The anatomy of a DQG certificate for MgF⁺ at 2.1 Å, (6e, 7o)

The bond is stretched from 1.72 to 2.1 Å. H is the Coulomb Hamiltonian of 6 electrons in the 7 natural orbitals of a ¹A₁ CASSCF/cc-pVTZ solution, with 7 inner orbitals (5 a₁, 1 b₁, 1 b₂) kept full. This finite model is defined by its integrals in double precision, and its lower bounds say nothing about the continuum.

Orbitals (C2v labels; main atomic weights; outer means beyond the valence shells):
1 (b₁), 2 (b₂): F 2pπ
3 (a₁): σ on F; F 2p 85%, Mg 3s 9%
4 (a₁): partly outer σ
5 (b₁), 6 (b₂): outer F pπ
7 (a₁): outer F dσ

The determinant Φ with occupations |2220000⟩ lies at −298.8084 hartree. E is H's lowest singlet eigenvalue, in millihartree (mEh) from there, and −E will be called the correlation energy. Which spin and symmetry blocks of the D, Q and G conditions carry the lower bound, and which squares hold its slack?

Energy bounds are rounded outwards (lower ones down, upper ones up). The gaps and percentages that follow come from the printed numbers, except the channels' shares in Φ and Ψ, which are rounded to add up to 100%.

⟨H⟩ is linear in the one- and two-electron density matrices (the moments), so its minimum under conditions that every state obeys is a lower bound, here certified in interval arithmetic. The minimizing moments are called the optimum. With annihilators a, occupations n = a†a and their total N, ⟨B†B⟩ ≥ 0 for any linear combination B of monomials aa (D), a†a† (Q) or a†a (G). For aaa (T1) or a†aa (T2), the three-electron terms cancel in ⟨B†B + BB†⟩ ≥ 0. T2′ is ⟨B†B + CC†⟩ ≥ 0, where C is of type a†aa and B adds single annihilators to it. The moments are spin-invariant, and obey the sum rules ⟨X(N − 6)⟩ = ⟨XS_z⟩ = 0 for X = 1 or a†a. So the 6 electrons form 6 singlet and 9 triplet pairs, and the 8 holes 10 and 18. The singlet operators are P(p,q) = (a_p↑a_q↓ + a_q↑a_p↓)/√2, P(p,p) = a_p↑a_p↓ and C(p,q) = (a†_p↑a_q↑ + a†_p↓a_q↓)/√2, and the triplets are represented by R(p,q) = a_p↑a_q↑ and M(p,q) = a†_p↑a_q↓. Each condition thus splits into a singlet and a triplet channel, which are matrices with a row for each operator.

Full CI (142 ¹A₁ functions) gives a state Ψ with the leading weights |2220000⟩ 0.962, |2202000⟩ 0.0086, |1211100⟩ 0.0072, |2111010⟩ 0.0072, |1120110⟩ 0.0057, |0220200⟩ 0.0033 and occupations 1.979, 1.979, 1.965, 0.034, 0.021, 0.021, 0.001. Ψ proves E ≤ −119.034 and is numerically exact, so a lower bound's gap to that is its own slack. DQG gives E ≥ −122.68 in 0.1 s, a gap of 3.646 mEh, or 3.1% of the correlation energy.

The multipliers found write H − L = Σ w B†B, with L the bound and w ≥ 0 in mEh, up to the sum rules and the spin average. So in Φ the squares add up to −L = 122.68 mEh. These are the largest, with the leading terms of each normalized B (all such details are uncertified).
block | terms of B that annihilate Φ | its other terms | w | ⟨B†B⟩ in Φ | product
G singlet A₁ | 0.56 C(1,5) + 0.56 C(2,6) − 0.49 C(3,4) + … | −0.14 C(4,3) + 0.12 C(5,1) + 0.12 C(6,2) + 0.05 C(3,3) − 0.03 C(1,1) + … | 2020 | 0.047 | 94.9
G triplet A₁ | 0.58 M(1,5) + 0.58 M(2,6) − 0.41 M(3,4) + … | 0.06 M(4,3) − 0.05 M(5,1) − 0.05 M(6,2) | 1129 | 0.0081 | 9.14
D singlet A₁ | 0.96 P(7,7) + 0.23 P(4,7) + 0.16 P(3,7) + … | 0.03 P(3,3) + … | 3303 | 0.0012 | 3.96
Q singlet A₁ | 0.61 P†(1,1) + 0.61 P†(2,2) + 0.49 P†(3,3) + … | 0.06 P†(4,4) + 0.05 P†(5,5) + 0.05 P†(6,6) + 0.03 P†(7,7) + … | 454 | 0.0082 | 3.72
That is 91% of the sum.

In Ψ they add up to the gap, and the bound would be exact if every B annihilated Ψ. These are the largest there.
block | terms of B that annihilate Φ | its other terms | w | ⟨B†B⟩ in Ψ | product
G singlet A₁ | 0.56 C(1,5) + 0.56 C(2,6) − 0.49 C(3,4) + … | −0.14 C(4,3) + 0.12 C(5,1) + 0.12 C(6,2) + 0.05 C(3,3) − 0.03 C(1,1) + … | 2020 | 0.00038 | 0.768
G singlet B₁ | 0.63 C(3,5) − 0.56 C(1,4) + 0.43 C(1,7) + … | none above 0.01 | 588 | 0.00032 | 0.188
G singlet B₂ | 0.63 C(3,6) − 0.56 C(2,4) + 0.43 C(2,7) + … | none above 0.01 | 588 | 0.00032 | 0.188
G singlet A₁ | 0.62 C(3,7) − 0.52 C(3,4) − 0.39 C(1,5) + … | 0.05 C(3,3) − 0.03 C(1,1) − 0.03 C(2,2) + 0.02 C(4,3) | 685 | 0.00026 | 0.178
That is 36% of the sum.

Each channel's share of those two sums, over all its squares before rounding, and the bound without it:
channel | rows | in Φ | in Ψ | E ≥ without it | factor on the gap
D singlet | 28 | 7% | 10% | −128.74 | ×2.66
D triplet | 21 | < 1% | 9% | −124.40 | ×1.47
Q singlet | 28 | 3% | 3% | −125.47 | ×1.77
Q triplet | 21 | < 1% | < 1% | −122.69 | ×1.00
G singlet | 49 | 80% | 61% | −705 | ×161
G triplet | 49 | 10% | 17% | −128.59 | ×2.62

Without the G singlet, the optimum violates G, for example on orbitals 1, 2 [F 2pπ] and 5, 6 [outer F pπ]. Take B₁ = a†₅↓a₁↓, B₂ = a†₆↓a₂↓ and B₃ = a†₁↑a₅↑.
rounded mean of | Ψ | optimum
B₁†B₁ = n₁↓(1−n₅↓) = n₁↓ − n₁↓n₅↓ | 0.989 | 0.916
B₂†B₂ = n₂↓(1−n₆↓) = n₂↓ − n₂↓n₆↓ | 0.989 | 0.916
B₃†B₃ = (1−n₁↑)n₅↑ = n₅↑ − n₁↑n₅↑ | 0.010 | 0.084
B₁†B₂ = a†₁↓a₅↓a†₆↓a₂↓ = −a†₁↓a†₆↓a₅↓a₂↓ | 0.009 | 0.001
B₁†B₃ = a†₁↓a₅↓a†₁↑a₅↑ = a†₁↑a†₁↓a₅↓a₅↑ | −0.059 | −0.276
B₂†B₃ = a†₂↓a₆↓a†₁↑a₅↑ = a†₁↑a†₂↓a₆↓a₅↑ | −0.043 | −0.276
For B = B₁ + B₂ + 3B₃, the last column gives ⟨B†B⟩ = 0.916 + 0.916 + 9×0.084 + 2×0.001 − 6×0.276 − 6×0.276 = −0.722, against 1.474 in Ψ.

Without the D singlet, the optimum violates D, for example on orbitals 3 [σ on F], 4 [partly outer σ] and 7 [outer F dσ]. Take B₁ = a₃↓a₃↑, B₂ = a₄↓a₄↑ and B₃ = a₇↓a₇↑.
rounded mean of | Ψ | optimum
B₁†B₁ = n₃↑n₃↓ | 0.975 | 0.977
B₂†B₂ = n₄↑n₄↓ | 0.009 | 0.008
B₃†B₃ = n₇↑n₇↓ | 0.001 | 0.001
B₁†B₂ = a†₃↑a†₃↓a₄↓a₄↑ | −0.093 | −0.102
B₁†B₃ = a†₃↑a†₃↓a₇↓a₇↑ | −0.022 | −0.035
B₂†B₃ = a†₄↑a†₄↓a₇↓a₇↑ | 0.002 | −0.003
For B = B₁ + 5B₂ + 4B₃, the last column gives ⟨B†B⟩ = 0.977 + 25×0.008 + 16×0.001 − 10×0.102 − 8×0.035 − 40×0.003 = −0.227, against 0.190 in Ψ.

Without the G triplet, the optimum violates G, for example on orbital 7 [outer F dσ]. For B = a†₇↑a₇↓, B†B = (1−n₇↑)n₇↓ = n₇↓ − n₇↑n₇↓ has the mean 0.0001 in Ψ, but −0.0006 in that optimum.

Without the Q singlet, the optimum violates Q, for example on orbitals 2 [F 2pπ] and 6 [outer F pπ]. Take B₁ = a†₆↑a†₆↓ and B₂ = a†₂↑a†₂↓.
rounded mean of | Ψ | optimum
B₁†B₁ = (1−n₆↑)(1−n₆↓) = 1 − n₆↑ − n₆↓ + n₆↑n₆↓ | 0.9828 | 0.9833
B₂†B₂ = (1−n₂↑)(1−n₂↓) = 1 − n₂↑ − n₂↓ + n₂↑n₂↓ | 0.0039 | 0.0035
B₁†B₂ = a₆↓a₆↑a†₂↑a†₂↓ = a†₂↑a†₂↓a₆↓a₆↑ | −0.0592 | −0.0684
In the last column the cross term's size exceeds the Cauchy–Schwarz limit √(0.9833×0.0035) = 0.0587. For B = B₁ + 11B₂, ⟨B†B⟩ = 0.9833 + 121×0.0035 − 22×0.0684 = −0.0980, against 0.1523 in Ψ.

Without the D triplet, the optimum violates D, for example on orbitals 1 [F 2pπ] and 5 [outer F pπ]. For B = a₅↑a₁↑, B†B = n₁↑n₅↑ has the mean 0.0004 in Ψ, but −0.0005 in that optimum.

Dropping a single symmetry block of G gives these lower bounds, and factors on the gap.
symmetry | rows | singlet | triplet
A₁ | 17 | −705 (×161) | −128.59 (×2.62)
A₂ | 8 | −125.76 (×1.84) | −122.71 (×1.01)
B₁ | 12 | −127.17 (×2.23) | −122.71 (×1.01)
B₂ | 12 | −127.17 (×2.23) | −122.71 (×1.01)

Adding three-index channels to DQG, one at a time:
added | rows | E ≥ | gap closed | seconds
T1 doublet | 112 | −121.74 | 26% | 0.2
T1 quartet | 35 | −122.47 | 5.8% | 0.1
T2′ doublet | 350 | −119.282 | 93% | 0.8
T2′ quartet | 147 | −121.25 | 39% | 0.3
all four | 644 | −119.282 | 93% | 1.1